BN¹¹⁺ at a bond length of 0.15: bounding the mean distance from the nucleus of charge 5 from both sides by a moment bootstrap

An electron moves around two fixed nuclei on the z axis: A, of charge 7, at z = −0.075, and B, of charge 5, at z = 0.075. Its distances are a from A and b from B. E is the ground-state energy. In atomic units, without the constant Coulomb energy between A and B,
  H = −∇²/2 + V, with V = −7/a − 5/b.
Take it as known from a trial state that E ≤ −54.5674. The trial state's other means are not bounds, however. The task is to bound the mean distance from the nucleus of charge 5 in the exact state, without a basis set.

Use the prolate spheroidal coordinates λ = 20(a + b)/3 and μ = 20(a − b)/3, and let p = λ² − μ², so that λ ≥ 1, −1 ≤ μ ≤ 1 and V = 80μ/(3p) − 160λ/p. The lowest state is unique and has no nodes, so it is a function of λ and μ. With Δ = ∇²,
  |∇λ|² = 1600(λ² − 1)/(9p), |∇μ|² = 1600(1 − μ²)/(9p), ∇λ·∇μ = 0, Δλ = 3200λ/(9p), Δμ = −3200μ/(9p).
The quantity to bound is the mean of O = 3λ/40 − 3μ/40. In the trial state, which comes from a large variational calculation, this mean is about 0.188 (computed).

Let ψ be the lowest state, ⟨X⟩ the mean of X with weight |ψ|², and g = ∇ ln ψ. For any function f, ⟨f(H − E)⟩ = 0, which after integrating by parts reads
  ⟨f|g|²/2 + f(V − E) − Δf/4⟩ = 0.
For any vector field Y, integrating by parts gives
  ⟨Y·g + div Y/2⟩ = 0,
where div(h∇v) = ∇h·∇v + hΔv. Here Y and ∇f must stay bounded near the charges, have no jumps, and grow at most like a power, so that no boundary term is left. The bootstrap keeps a few of these identities, forgets that they come from a wave function, and allows any probability distribution of the configuration and of g that satisfies them. The bound is the most extreme mean of any allowed distribution. An identity that this distribution already satisfies can't improve it alone. One that it violates may not either, if other distributions tie with it. To prove a bound, add the identities with multipliers, so that f and Y become sums. Completing the square in g gives
  ⟨f(V − E) − Δf/4 + div Y/2 − |Y|²/(2f)⟩ ≤ 0, provided that f ≥ 0.
As f ≥ 0, this stays true with E raised to −54.5674. Call the function in these brackets U. Then if O + U ≥ C everywhere, ⟨O⟩ ≥ C, and if O − U ≤ C everywhere, ⟨O⟩ ≤ C. “Proved” means that this was verified rigorously for all configurations by Bernstein subdivision. Proved bounds are rounded outwards. Limits are for ε → 0⁺, and a vanishing probability can still add to a mean that is large there. The distributions are rounded, so they meet even the kept identities only to within about 3% of their terms.

Each round scans a list of 27 simple identities for single additions, taking each f with its matching Y. It also looks for groups, by adding all the identities up to some degree and, if they gain, dropping the least useful in turn. It sets aside additions that gain too little, are numerically doubtful, or would bring more than 6 new identities or 14 in all. Of the rest it keeps the one with the largest estimate of ln(old gap/new gap)/(n + 1), even if another has a better bound. Here n is the number of identities added, and the gap is to the trial state's mean of O. Any other additions shown are picked afterwards, and only if their bounds are worse and don't nearly tie. The tests on the distributions also come afterwards, and play no part in the choice.

First the lower bound. Start with (1) and (2):
  (1) f = 1: ⟨|g|²⟩/2 + 80⟨μ/p⟩/3 − 160⟨λ/p⟩ − E = 0.
  (2) Y = ∇λ: ⟨∇λ·g⟩ + 1600⟨λ/p⟩/9 = 0.
With f = 0.0009 and Y = 0.001∇λ, ⟨O⟩ ≥ 0.045 is proved.

Round 1. Some of the candidate identities:
  (3) Y = λ∇μ: ⟨λ∇μ·g⟩ − 1600⟨λμ/p⟩/9 = 0.
  (4) Y = ∇μ: ⟨∇μ·g⟩ − 1600⟨μ/p⟩/9 = 0.
  (5) Y = μ∇μ: ⟨μ∇μ·g⟩ + 800⟨1/p⟩/9 − 800⟨μ²/p⟩/3 = 0.
Adding identities to those kept so far would give (computed):
  (3): ⟨O⟩ ≥ 0.068
  (4): ⟨O⟩ ≥ 0.056
  (5): ⟨O⟩ ≥ 0.120
Keep (5). With f = 0.0078 and Y = 0.0064∇λ − 0.002μ∇μ, ⟨O⟩ ≥ 0.119 is proved.
The allowed distribution with the smallest ⟨O⟩ is about this one (computed), which no wave function has:
  probability 0.85 at λ = 1.97, μ = 0.46 (0.11 from B), with g = −0.821∇λ + 0.12∇μ
  probability 0.15 at λ = 1.35, μ = −0.81 (0.041 from A), with g = −0.821∇λ − 0.21∇μ

Round 2. Some of the candidate identities, tested on this distribution with E = −54.5674:
  (4) as above.
    Here the left side is 2.25 − 0.43 ≈ 1.82.
  (6) f = μ: ⟨μ|g|²⟩/2 + 800⟨μ/p⟩/9 − 160⟨λμ/p⟩ + 80⟨μ²/p⟩/3 − E⟨μ⟩ = 0.
    Here the left side is 13.2 + 0.2 − 11.1 + 3.6 + 14.7 ≈ 20.6.
  (7) Y = μ∇λ: ⟨μ∇λ·g⟩ + 1600⟨λμ/p⟩/9 = 0.
    Here the left side is −32.3 + 12.3 ≈ −20.0.
  (8) f = λ: ⟨λ|g|²⟩/2 − 800⟨λ/p⟩/9 − 160⟨λ²/p⟩ + 80⟨λμ/p⟩/3 − E⟨λ⟩ = 0.
    Here the left side is 88 − 56 − 181 + 2 + 102 ≈ −45.
  (9) Y = λ∇λ: ⟨λ∇λ·g⟩ + 800⟨λ²/p⟩/3 − 800⟨1/p⟩/9 = 0.
    Here the left side is −213 + 302 − 32 ≈ 57.
  (3) as above.
    Here the left side is 5.4 − 12.3 ≈ −6.9.
Adding identities to those kept so far would give (computed):
  (4): no gain (meaning under about 1% of what is left to gain)
  (6) and (7): ⟨O⟩ ≥ 0.131
  (6), (8) and (9): ⟨O⟩ ≥ 0.150
  (3): no gain
Keep (6), (8) and (9). Leaving one of them out would give, for example (computed):
  (6) and (8) alone: ⟨O⟩ ≥ 0.130
  (8) and (9) alone: ⟨O⟩ ≥ 0.131
With f = 0.0043 + 0.00044λ + 0.0006μ and Y = (0.0033 + 0.0007λ)∇λ − 0.001μ∇μ, ⟨O⟩ ≥ 0.149 is proved.
The allowed distribution with the smallest ⟨O⟩ is about this one (computed), which no wave function has:
  probability 0.58 at λ = 1.46, μ = −0.13 (0.10 from A), with g = −0.888∇λ − 0.027∇μ
  probability 0.22 at λ = 1.85, μ = −1 (on the axis, 0.064 from A), with g = −1.02∇λ − 0.22∇μ
  probability 0.2 at λ = 2.44, μ = 1 (on the axis, 0.11 from B), with g = −0.838∇λ + 0.17∇μ
  probability 0.17ε at λ = 1/ε + 1, μ = 0 (far away, in the midplane), with g = −1.59∇λ

Round 3. Some of the candidate identities, tested on this distribution with E = −54.5674:
  (4) as above.
    Here the left side is −1.3 + 15.3 ≈ 14.0.
  (3) as above.
    Here the left side is −1.9 + 21.6 ≈ 19.7.
  (10) f = λ²: ⟨λ²|g|²⟩/2 + 800⟨1/p⟩/9 − 800⟨λ²/p⟩/3 − 160⟨λ³/p⟩ + 80⟨λ²μ/p⟩/3 − E⟨λ²⟩ = 0.
    Here the left side tends to +∞.
  (7) as above.
    Here the left side is 16.5 − 21.6 ≈ −5.1.
Adding identities to those kept so far would give (computed):
  (3), (4) and (10): ⟨O⟩ ≥ 0.177
  (4): ⟨O⟩ ≥ 0.154
  (7): no gain
Keep (3), (4) and (10). Leaving one of them out would give, for example (computed):
  (3) and (4) alone: ⟨O⟩ ≥ 0.155
  (4) and (10) alone: ⟨O⟩ ≥ 0.170
With f = 0.01883 − 0.00267λ + 0.00058μ + 0.00014λ² and Y = (0.0115 − 0.0007λ)∇λ + (0.0035 − 0.0012λ − 0.0028μ)∇μ, ⟨O⟩ ≥ 0.177 is proved.

Round 4. Some of the candidate identities:
  (11) Y = μ²∇λ: ⟨μ²∇λ·g⟩ + 1600⟨λμ²/p⟩/9 = 0.
  (12) Y = μ²∇μ: ⟨μ²∇μ·g⟩ + 1600⟨μ/p⟩/9 − 3200⟨μ³/p⟩/9 = 0.
  (13) Y = λμ∇λ: ⟨λμ∇λ·g⟩ + 800⟨λ²μ/p⟩/3 − 800⟨μ/p⟩/9 = 0.
  (14) Y = μ³∇μ: ⟨μ³∇μ·g⟩ + 800⟨μ²/p⟩/3 − 4000⟨μ⁴/p⟩/9 = 0.
  (15) f = μ²: ⟨μ²|g|²⟩/2 − 800⟨1/p⟩/9 + 800⟨μ²/p⟩/3 − 160⟨λμ²/p⟩ + 80⟨μ³/p⟩/3 − E⟨μ²⟩ = 0.
Adding identities to those kept so far would give (computed):
  (11): no gain
  (11) and (15): ⟨O⟩ ≥ 0.1790
  (12), (13) and (14): ⟨O⟩ ≥ 0.1799
Keep (12), (13) and (14). Leaving one of them out would give, for example (computed):
  (12) and (13) alone: ⟨O⟩ ≥ 0.1787
  (12) and (14) alone: ⟨O⟩ ≥ 0.1789
With f = 0.020985 − 0.00267λ + 0.00129μ + 0.00015λ² and Y = (0.0129 − 0.0006λ + 0.00013λμ)∇λ + (0.003 − 0.0005λ − 0.00316μ − 0.0002μ² + 0.0001μ³)∇μ, ⟨O⟩ ≥ 0.1796 is proved.

Now the upper bound. Start with (1) and (2).
No bound is found with these alone, so the search first adds (5) and (8).
With f = 0.0005 + 0.0014λ and Y = 0.002∇λ − 0.002μ∇μ, ⟨O⟩ ≤ 0.287 is proved.

Round 1. Adding identities to those kept so far would give (computed):
  (4): ⟨O⟩ ≤ 0.260
  (9): ⟨O⟩ ≤ 0.269
  (3): ⟨O⟩ ≤ 0.250
  (3), (6), (7) and (9): ⟨O⟩ ≤ 0.202
Keep (3), (6), (7) and (9). Leaving one of them out would give, for example (computed):
  (6), (7) and (9) alone: ⟨O⟩ ≤ 0.219
  (3), (6) and (7) alone: ⟨O⟩ ≤ 0.234
With f = 0.00215 + 0.002722λ − 0.00233μ and Y = (0.00314 + 0.0015λ − 0.001μ)∇λ + (0.0007λ − 0.002μ)∇μ, ⟨O⟩ ≤ 0.2021 is proved.

Round 2. Some of the candidate identities:
  (16) Y = λ²∇λ: ⟨λ²∇λ·g⟩ + 3200⟨λ³/p⟩/9 − 1600⟨λ/p⟩/9 = 0.
  (17) f = λμ: ⟨λμ|g|²⟩/2 + 80⟨λμ²/p⟩/3 − 160⟨λ²μ/p⟩ − E⟨λμ⟩ = 0.
Adding identities to those kept so far would give (computed):
  (10) and (16): ⟨O⟩ ≤ 0.1932
  (4): ⟨O⟩ ≤ 0.1982
  (13) and (17): ⟨O⟩ ≤ 0.2004
Keep (10) and (16). Leaving one of them out would give, for example (computed):
  (10) alone: ⟨O⟩ ≤ 0.1941
With f = 0.00917 − 0.00024λ − 0.002606μ + 0.00044λ² and Y = (0.0064 − 0.00002λ − 0.0014μ + 0.0003λ²)∇λ + (0.001λ − 0.00255μ)∇μ, ⟨O⟩ ≤ 0.1934 is proved.

Round 3. Adding identities to those kept so far would give (computed):
  (11) and (15): ⟨O⟩ ≤ 0.1912
  (4): ⟨O⟩ ≤ 0.1924
  (13): ⟨O⟩ ≤ 0.1929
Keep (11) and (15). Leaving one of them out would give, for example (computed):
  (11) alone: ⟨O⟩ ≤ 0.1926
  (15) alone: ⟨O⟩ ≤ 0.1919
With f = 0.006243 + 0.00088λ − 0.002096μ + 0.00034λ² + 0.0004μ² and Y = (0.00489 + 0.00065λ − 0.001μ + 0.00024λ² + 0.0002μ²)∇λ + (0.001λ − 0.00183μ)∇μ, ⟨O⟩ ≤ 0.1913 is proved.
The allowed distribution with the largest ⟨O⟩ is about this one (computed), which no wave function has:
  probability 0.461 at λ = 1.66, μ = −0.3 (0.10 from A), with g = −0.747∇λ − 0.237∇μ
  probability 0.26 at λ = 3.71, μ = −0.43 (0.25 from A), with g = −0.73∇λ − 0.297∇μ
  probability 0.12 at λ = 1.32, μ = 0.69 (0.047 from B), with g = −0.826∇λ − 0.0085∇μ
  probability 0.093 at λ = 3.8, μ = 1 (on the axis, 0.21 from B), with g = −0.783∇λ − 0.15∇μ
  probability 0.042 at λ = 1.35, μ = −1 (on the axis, 0.026 from A), with g = −0.702∇λ − 0.302∇μ
  probability 0.024 at λ = 4.1, μ = −1 (on the axis, 0.23 from A), with g = −0.708∇λ − 0.328∇μ

Round 4. Some of the candidate identities, tested on this distribution with E = −54.5674:
  (17) as above.
    Here the left side is −10.3 + 5.3 + 25.8 − 18.4 ≈ 2.4.
  (13) as above.
    Here the left side is 31.5 − 42.9 + 3.6 ≈ −7.8.
  (18) Y = λμ∇μ: ⟨λμ∇μ·g⟩ + 800⟨λ/p⟩/9 − 800⟨λμ²/p⟩/3 = 0.
    Here the left side is 4.5 + 52.0 − 53.3 ≈ 3.2.
  (19) Y = λ²∇μ: ⟨λ²∇μ·g⟩ − 1600⟨λ²μ/p⟩/9 = 0.
    Here the left side is −29.7 + 28.6 ≈ −1.1.
  (4) as above.
    Here the left side is −7.53 + 7.18 ≈ −0.35.
Adding identities to those kept so far would give (computed):
  (13) and (17): ⟨O⟩ ≤ 0.1905
  (18): ⟨O⟩ ≤ 0.1910
  (19): no gain
  (4): no gain
Keep (13) and (17). Leaving one of them out would give, for example (computed):
  (13) alone: ⟨O⟩ ≤ 0.1911
  (17) alone: no gain
With f = 0.00465 + 0.000336λ − 0.001274μ + 0.00041λ² − 0.00054λμ + 0.00024μ² and Y = (0.003583 + 0.00024λ − 0.00067μ + 0.0003λ² − 0.0004λμ + 0.00005μ²)∇λ + (0.00076λ − 0.00153μ)∇μ, ⟨O⟩ ≤ 0.1906 is proved.

Together, 0.1796 ≤ ⟨O⟩ ≤ 0.1906.